The magnetization curve of a spin-(1, ½, 1, ½) Heisenberg strip with four sites and one triangle per cell

Each cell n ∈ ℤ has spins aₙ, bₙ, cₙ and dₙ of lengths 1, ½, 1 and ½ (ħ = 1), and

H = H₀ − h Sᶻ_total, with H₀ = Σₙ [aₙ·bₙ + bₙ·cₙ + aₙ·cₙ + cₙ·dₙ + dₙ·aₙ₊₁].

Bound M, the ground state's Sᶻ per cell, for h ≥ 0.

Bounds on energies, M and h are rounded outwards (lower ones down, upper ones up). Widths come from the printed bounds.

Let e(h) be the ground-state energy per cell. At h = 1.2, the translates of

K = a₂·b₂ + b₂·c₂ + a₂·c₂ + 0.6 c₁·d₁ + 0.4 c₂·d₂ + d₁·a₂ − 1.2 aᶻ₂ − 1.2 bᶻ₂ − 0.1 cᶻ₁ − 1.1 cᶻ₂ − dᶻ₁ − 0.2 dᶻ₂

add up to H. The lowest sectors of K begin at −3.892 for total Sᶻ = −½ (48 states), −3.8963 for ½ (48), −3.871 for 3/2 (35) and −3.565 for 5/2 (18). So e(1.2) ≥ −3.897.

Below, L ≤ e comes in the same way from clusters of up to nine spins, with optimized weights. These are separate certificates, which are not printed, and L(1.2) = −3.822 improves on the bound from K. A matrix-product state with ⟨H₀⟩ ≤ ε and magnetization m (both rounded safely) gives e ≤ U = ε − hm, rounded up. Reversing all spins shows that M ≥ 0 for h > 0. A ground state at h is a trial state at h′, so (h′ − h)M ≤ U(h) − L(h′), and the best h′ on each side gives the last column. A cluster certificate proves M = 3 for h > 3.619.

h | ε | m | U | L | proved M
0 | −3.2512 | 0 | −3.2512 | −3.283 | within ±0.30
0.3 | −3.1878 | 0.3333 | −3.2877 | −3.34 | 0.01 to 0.59
0.6 | −3.133 | 0.5 | −3.433 | −3.479 | 0.31 to 0.65
0.9 | −3.133 | 0.5 | −3.583 | −3.637 | 0.40 to 0.80
1.2 | −2.8985 | 0.7206 | −3.7632 | −3.822 | 0.47 to 1.03
1.5 | −2.6086 | 0.935 | −4.0111 | −4.07 | 0.63 to 1.22
1.8 | −2.2146 | 1.1728 | −4.3256 | −4.377 | 0.85 to 1.48
2.1 | −1.6765 | 1.4486 | −4.7185 | −4.767 | 1.13 to 1.75
2.4 | −1.0864 | 1.7112 | −5.1932 | −5.242 | 1.42 to 1.96
2.7 | −0.4825 | 1.948 | −5.7421 | −5.779 | 1.66 to 2.17
3 | 0.0668 | 2.1398 | −6.3526 | −6.391 | 1.91 to 2.34
3.3 | 0.8502 | 2.3881 | −7.0305 | −7.052 | 2.13 to 2.60
3.6 | 2.458 | 2.8499 | −7.8016 | −7.8077 | 2.49 to 2.995
3.9 | 3 | 3 | −8.7 | −8.7 | 3

The trial states stay at m ≈ 1/2 (1/6 of saturation) from h = 0.6 to 0.9, but with U − L up to 0.054 there, M is held only loosely. The trial state at h = 0.6 has, averaged over n, ⟨aᶻₙ⟩ = 0.057, ⟨bᶻₙ⟩ = 0.328, ⟨cᶻₙ⟩ = 0.057, ⟨dᶻₙ⟩ = 0.058, ⟨aₙ·bₙ⟩ = −0.199, ⟨bₙ·cₙ⟩ = −0.199, ⟨aₙ·cₙ⟩ = −1.410, ⟨cₙ·dₙ⟩ = −0.663 and ⟨dₙ·aₙ₊₁⟩ = −0.663.

At h = 0.9, the rows 0.3 and 1.2 give (−3.34 + 3.583)/0.6 ≤ M ≤ (−3.583 + 3.822)/0.3. That interval depends on the cluster (a run of sites in the order a₁, b₁, c₁, d₁, a₂, …) as follows. The row c₁…d₂ beats the −3.897 of K on the same cluster, because K has simple weights in place of the optimal ones.

best of up to three clusters of each length, by the sum of both L | L(0.3) | L(1.2) | M(0.9) | width, as a part of saturation | time
a₁…a₂ | −3.497 | −3.989 | 0.14 to 1.36 | 41% | 0.09 s
c₁…d₂ | −3.399 | −3.884 | 0.30 to 1.01 | 24% | 0.3 s
a₁…c₂ | −3.375 | −3.874 | 0.34 to 0.97 | 21% | 0.4 s
a₁…d₂ | −3.362 | −3.838 | 0.36 to 0.85 | 16% | 0.5 s
first table (up to 9 spins) | −3.34 | −3.822 | 0.40 to 0.80 | 13% | 2 s

The rounded table can't prove an exactly flat plateau, but it limits how wide one can be. A state of magnetization M has ⟨H₀⟩ ≥ L + hM for every row of the first table. To be a ground state it must lie at or below every trial energy, which is possible only between the fields listed here for chosen values of M.

M | ⟨H₀⟩ ≥ | lowest h | highest h
0 | −3.283 | 0 | (−3.1878 + 3.283)/0.3333 ≤ 0.29
1/2 | −3.179 | (−3.179 + 3.2512)/0.5 ≥ 0.14 | (−2.8985 + 3.179)/(0.7206 − 0.5) ≤ 1.28
1 | −2.57 | (−2.57 + 2.8985)/(1 − 0.7206) ≥ 1.17 | (−1.6765 + 2.57)/(1.4486 − 1) ≤ 2.00
2 | −0.379 | (−0.379 + 1.0864)/(2 − 1.7112) ≥ 2.44 | (0.8502 + 0.379)/(2.3881 − 2) ≤ 3.17